One electron in LiH₄⁶⁺, with neighbouring nuclei 0.5 bohr apart

Nuclei of charges 3, 1, 1, 1 and 1 are fixed at the apex and then round the base of a square pyramid with all edges 0.5 bohr. In atomic units and in the continuum, an electron has h = −∇²/2 − Σ Zₖ/rₖ. Bound its lowest level E.

Final and intermediate bounds are rounded outwards (lower ones down, upper ones up), with their coefficients and those of P rounded in the safe direction and distances between nuclei down. Gaps come from the printed bounds.

1. The united atom. With kinetic shares 3/7, 1/7, 1/7, 1/7, 1/7, h is an average of atoms of charge 7, so E ≥ −7²/2 = −24.5.

2. One function on each nucleus. With K = (κ² − ∇²)/2, each 1/rₖ is K/κ on e^(−κrₖ) and at most K/(2κ) on its K-orthogonal complement (Coulomb Sturmians). In K's inner product their normalized overlap is S = (1 + κd)e^(−κd) at distance d. So h's nth level is at least −κ²/2 if Σ Zₖ + λₙ ≤ 2κ, where λₙ is the nth largest eigenvalue of SₖₗZₗ.
At κ = 5.24, S is at most 0.2636 (d = 0.5) and 0.1158 (d = 0.5√2), and λ₁ is at most the largest row sum with the weights 1, 0.44, 0.44, 0.44, 0.44:
nucleus 1: 3 + 1.76·0.2636 ≤ 3.464
nuclei 2, 3, 4 and 5: 1 + (3.88·0.2636 + 0.44·0.1158)/0.44 ≤ 3.441
As 7 + 3.464 ≤ 2·5.24, E ≥ −5.24²/2 ≥ −13.73.

3. Sharing between pairs of nuclei. Take a charge 3/4 from each end of 1–2, 1–3, 1–4, 1–5 and a charge 1/4 from each end of 2–4, 3–5, and share the kinetic energy in proportion to charge. That makes h an average of diatomics h′ with charges 7/2 and 7/2. Rounding a length down only lowers the lowest level of h′ (Lieb and Simon). Let R be a diatomic's length, and r₁ and r₂ the distances to its ends. Put ξ = (r₁ + r₂)/R, η = (r₂ − r₁)/R, x = η² and ψ = (ξ + c)^σ·e^(−pξ)P(x), with σ = 7R/(2p) − 1. Then h′ψ/ψ + 2p²/R² = (GP/P − f)/(2r₁r₂), where y = 1/(ξ + c),
f = σ[2pc + σ + 1 − 2(p(c² − 1) + cσ)y + (σ − 1)(c² − 1)y²] and GP = (1 − x)(p²P − 2P′ − 4xP″) + 4xP′.
By Barta's inequality, P > 0 and GP ≥ P·max f prove that h′ is at least −2p²/R². P comes from the power series, and a polynomial is nonnegative on [0, 1] if its coefficients' running sums are.
R = 0.5, p = 1.35: σ = 3.5/2.7 − 1 ≈ 0.29630, and c = 0.9 gives f ≤ 1.105 − 0.006y + 0.040y² ≤ 1.113 for 0 < y ≤ 1/1.9. P = 1 + 0.35x + 0.04x² has GP − 1.113P = 0.0095 + 0.045825x + 0.190505x² − 0.0729x³, with running sums 0.0095, 0.055325, 0.24583, 0.17293. So h′ ≥ −2·1.35²/0.5² ≥ −14.58.
R = 0.707, p = 1.76: σ = 4.949/3.52 − 1 ≈ 0.40597, and c = 0.9 gives f ≤ 1.857 − 0.025y + 0.046y² ≤ 1.857 for 0 < y ≤ 1/1.9. P = 1 + 0.6x + 0.1x² has GP − 1.857P = 0.0406 + 0.04676x + 0.2655x² − 0.30976x³, with running sums 0.0406, 0.08736, 0.35286, 0.0431. So h′ ≥ −2·1.76²/0.707² ≥ −12.40.
Hence E ≥ −(6/7)·14.58 − (1/7)·12.40 = −2497/175 ≥ −14.27.

4. A trial state. Put (3 + 3s + s²)e^(−s) at the centre of charge, with s = 6.2r. Its kinetic energy is (3/22)·6.2², and its potential is 6.2·v(s), with v = 1/s − (1/s + 148/99 + 98s/99 + 4s²/11 + 2s³/27 + 2s⁴/297)e^(−2s).
Charge 3 at distance 0.5√(8/49): s ≤ 1.2526 and v ≥ 0.44998.
Charge 4 at distance 0.5√(29/49): s ≤ 2.3849 and v ≥ 0.35512.
So E ≤ (3/22)·6.2² − 6.2·(3·0.44998 + 4·0.35512) ≤ −11.93.

Result: −13.73 ≤ E ≤ −11.93. Relative to the trial state's total binding, 11.93, the gaps are 105% (united atom), 15.1% (Sturmians) and 19.6% (pairs of nuclei). A Gaussian basis gives −12.35 (uncertified), 1.38 above the lower bound and 0.42 below the upper. The nuclei repel by 16/0.5 + 2/(0.5√2) ≥ 34.82, so the total is at least 21.09, above the −9/2 of separated nuclei.

Second case. Nuclei of charges 3, 1, 1, 1 and 1 are fixed at the apex and then round the base of a square pyramid with all edges 0.8 bohr.

1. The united atom. As in the last case.

2. One function on each nucleus.
At κ = 5.03, S is at most 0.0899 (d = 0.8) and 0.0226 (d = 0.8√2), and λ₁ is at most the largest row sum with the weights 1, 0.15, 0.15, 0.15, 0.15:
nucleus 1: 3 + 0.6·0.0899 ≤ 3.054
nuclei 2, 3, 4 and 5: 1 + (3.3·0.0899 + 0.15·0.0226)/0.15 ≤ 3.001
As 7 + 3.054 ≤ 2·5.03, E ≥ −5.03²/2 ≥ −12.651.

3. Sharing between pairs of nuclei. Take a charge 3/4 from each end of 1–2, 1–3, 1–4, 1–5 and a charge 1/4 from each end of 2–4, 3–5, and share the kinetic energy in proportion to charge. That makes h an average of diatomics h′ with charges 7/2 and 7/2. Rounding a length down only lowers the lowest level of h′ (Lieb and Simon).
R = 0.8, p = 1.93: σ = 5.6/3.86 − 1 ≈ 0.45078, and c = 0.9 gives f ≤ 2.220 − 0.035y + 0.048y² ≤ 2.22 for 0 < y ≤ 1/1.9. P = 1 + 0.752x + 0.159x² has GP − 2.22P = 0.0009 + 0.0107848x + 0.6181543x² − 0.5922591x³, with running sums 0.0009, 0.0116848, 0.6298391, 0.03758. So h′ ≥ −2·1.93²/0.8² ≥ −11.641.
R = 1.13, p = 2.51: σ = 7.91/5.02 − 1 ≈ 0.57570, and c = 0.896 gives f ≤ 3.497 − 0.024y + 0.049y² ≤ 3.498 for 0 < y ≤ 1/1.896. P = 1 + 1.4x + 0.5x² + 0.08x³ has GP − 3.498P = 0.0021 + 0.02284x + 0.18091x² + 0.434118x³ − 0.504008x⁴, with running sums 0.0021, 0.02494, 0.20585, 0.639968, 0.13596. So h′ ≥ −2·2.51²/1.13² ≥ −9.868.
Hence E ≥ −(6/7)·11.641 − (1/7)·9.868 ≥ −11.388.

4. A ball around each nucleus. For any vector field F, −∇² ≥ div F − F². Take F outward, of size Z(1 − x²) with x = r/a, in disjoint balls of radius a, and zero outside. In a ball that leaves the potential −W, with W ≤ Z²(1 − x²)²/2 + 2Zx/a + Σ Zₖ/(dₖ − ax), summed over the other nuclei at distances dₖ. That sum is convex, so it lies below its chord. The resulting quartic is convex for x ≥ 0.6, and below that x² − x⁴/2 ≥ 0.82x². Outside the balls the attraction is harmonic, so it peaks on a surface, where it's below W. Hence E ≥ −max W.
Nucleus 1, a = 0.44: the chord runs from 4/0.8 = 5 to 4/0.36 ≤ 11.12, so
W ≤ 9.5 + 19.76x − 9x² + 9x⁴/2 ≤ max(9.5 + 0.6·19.76 − 0.36·7.38, 24.76) = 24.76.
Nuclei 2, 3, 4 and 5, a = 0.36: the chord runs from 5/0.8 + 1/1.131 ≤ 7.135 to 5/0.44 + 1/0.771 ≤ 12.67, so
W ≤ 7.635 + 11.10x − x² + x⁴/2 ≤ max(7.635 + 0.6·11.10 − 0.36·0.82, 18.235) = 18.235.
So E ≥ −24.76.

5. A trial state. Put e^(−s) at nucleus 1, with s = 3.2r. Its kinetic energy is (1/2)·3.2², and its potential is 3.2·v(s), with v = 1/s − (1/s + 1)e^(−2s).
Charge 3 at the centre: v = 1.
Charge 4 at distance 0.8: s = 2.56 and v ≥ 0.38231.
So E ≤ (1/2)·3.2² − 3.2·(3 + 4·0.38231) ≤ −9.373.

Result: −11.388 ≤ E ≤ −9.373. Relative to the trial state's total binding, 9.373, the gaps are 161% (united atom), 35.0% (Sturmians), 21.5% (pairs of nuclei) and 164% (balls). A Gaussian basis gives −9.681 (uncertified). The nuclei repel by 16/0.8 + 2/(0.8√2) ≥ 21.767, so the total is at least 10.379, above the −9/2 of separated nuclei.

Third case. Nuclei of charges 3, 1, 1, 1 and 1 are fixed at the apex and then round the base of a square pyramid with all edges 1.65 bohr.

1. The united atom. As in the last case.

2. One function on each nucleus.
At κ = 5.01, S is at most 0.0024 (d = 1.65) and 0.0002 (d = 1.65√2), and λ₁ is at most the largest row sum with the weights 1, 0.01, 0.01, 0.01, 0.01:
nucleus 1: 3 + 0.04·0.0024 ≤ 3.001
nuclei 2, 3, 4 and 5: 1 + (3.02·0.0024 + 0.01·0.0002)/0.01 = 1.725
As 7 + 3.001 ≤ 2·5.01, E ≥ −5.01²/2 ≥ −12.551.

3. A ball around each nucleus.
Nucleus 1, a = 0.9075: the chord runs from 4/1.65 ≤ 2.425 to 4/0.7425 ≤ 5.388, so
W ≤ 6.925 + 9.575x − 9x² + 9x⁴/2 ≤ max(6.925 + 0.6·9.575 − 0.36·7.38, 12) = 12.
Nuclei 2, 3, 4 and 5, a = 0.7425: the chord runs from 5/1.65 + 1/2.333 ≤ 3.459 to 5/0.9075 + 1/1.5905 ≤ 6.139, so
W ≤ 3.959 + 5.374x − x² + x⁴/2 ≤ max(3.959 + 0.6·5.374 − 0.36·0.82, 8.833) = 8.833.
So E ≥ −12.

4. A trial state. Put e^(−s) at nucleus 1, with s = 3r. Its kinetic energy is (1/2)·3², and its potential is 3·v(s), with v = 1/s − (1/s + 1)e^(−2s).
Charge 3 at the centre: v = 1.
Charge 4 at distance 1.65: s = 4.95 and v ≥ 0.20195.
So E ≤ (1/2)·3² − 3·(3 + 4·0.20195) ≤ −6.923.

Result: −12 ≤ E ≤ −6.923. Relative to the trial state's total binding, 6.923, the gaps are 254% (united atom), 81.3% (Sturmians) and 73.3% (balls). The nuclei repel by 16/1.65 + 2/(1.65√2) ≥ 10.554, so the total is at least −1.446, above the −9/2 of separated nuclei.